The hyperfine ground state of a vacancy with 21 nuclei

A spin 1, S₁, has H = Σ A S₁·I (model values, MHz) with 6 × ¹⁴N (I = 1, A = 60), 3 × ¹⁴N (I = 1, A = 50), 6 × ¹¹B (I = 3/2, A = 40) and 6 × ¹¹B (I = 3/2, A = −8). Bound the lowest energy E₀.

Bounds are rounded outwards (lower ones down, upper ones up), term by term in the sums for δ. Errors come from the printed bounds.

E₀ is at least the sum of the minima of H's parts, and for spins a ≤ b a dot product lies between −a(b+1) and ab. Nucleus by nucleus, E₀ ≥ −6×60×1×(1 + 1) − 3×50×1×(1 + 1) − 6×40×1×(3/2 + 1) − 6×8×1×(3/2) = −1692.

Call the groups' total spins S₂ to S₅. A star of bonds has no sign problem, so by Perron–Frobenius the ground state has each at its largest size, K = 6×1 = 6 for S₂, 3×1 = 3 for S₃, 6×3/2 = 9 for S₄ and 6×3/2 = 9 for S₅. Lieb–Mattis gives its total spin, S = |6 + 3 + 9 − 9 − 1| = 8. The collinear state gives E₀ ≤ −1×(60×6 + 50×3 + 40×9 + 8×9) = −942, and group by group E₀ ≥ −60×1×(6 + 1) − 50×1×(3 + 1) − 40×1×(9 + 1) − 8×1×9 = −1092.

Slice the couplings into nested layers, each with one coupling to a sum of spins S(…):
  10 S₁·S₂ ≥ −10×1×(6 + 1) = −70
  10 S₁·S(2,3) ≥ −10×1×(9 + 1) = −100
  40 S₁·S(2,3,4) ≥ −40×1×(18 + 1) = −760
  −8 S₁·S₅ ≥ −8×1×9 = −72
So E₀ ≥ −1002.

The negative couplings give at least −72, and the positive ones can be treated better. Split S₁ into 2 spins 1/2, and minimize each alone. For spin 1/2 and A > 0 the ground state has every group up and the central spin down, mixed with single flip-flops. Its energy is −ΣAK/2 − δ, where the secular equation reads δ = Σ A²K/(2ΣAK + 2δ − A). Here 2ΣAK = 1740 and A²K = 60²×6 = 21600, 50²×3 = 7500, 40²×9 = 14400. The right side falls with δ, so upper and lower bounds alternate, starting from half the largest A:
  δ ≤ 30 gives δ ≥ 21600/1740 + 7500/1750 + 14400/1760 ≥ 12.41 + 4.28 + 8.18 = 24.87
  δ ≥ 24.87 gives δ ≤ 21600/1729.74 + 7500/1739.74 + 14400/1749.74 ≤ 12.49 + 4.32 + 8.23 = 25.04
So E₀ ≥ −72 − 2×(1740/4 + 25.04) = −992.08.

From above, couple spins of sizes a and b to c (a ⊗ b → c), step by step. In a coupled state Sᵢ acts as gᵢS(X) (projection theorem), with g = 1 at first. Joining X to Y adds the energy G times the product S(X)·S(Y), where G = Σ A gᵢgⱼ over the bonds between them:
  Align S(1,5) to 10: g = 1/10 for spin 1 and 9/10 for spin 9, inner bonds −8×9 = −72.
  Align S(2,3,4) to 18: g = 1/6 for spin 3, 1/3 for spin 6 and 1/2 for spin 9.
  S(1,5) with S(2,3,4), 10 ⊗ 18 → 8: product (72 − 110 − 342)/2 = −190, G = 60×(1/10)×(1/3) + 50×(1/10)×(1/6) + 40×(1/10)×(1/2) = 29/6, energy −2755/3.
So E₀ ≤ −72 − 2755/3 = −2971/3, with S = 8.

Diagonalizing 2993 states certifies −991.88 ≤ E₀ ≤ −991.87 MHz. Measured from the upper end, and relative to the 49.87 that it gains below the collinear state, the errors are 1404% for nuclei, 201% for groups, 20% for layers, 0.42% for δ and 3.1% for the coupled state. At total Sᶻ = 8, ⟨Sᶻ⟩ ≈ −0.887 for S₁, 5.610 for S₂, 2.813 for S₃, 8.464 for S₄ and −8.000 for S₅.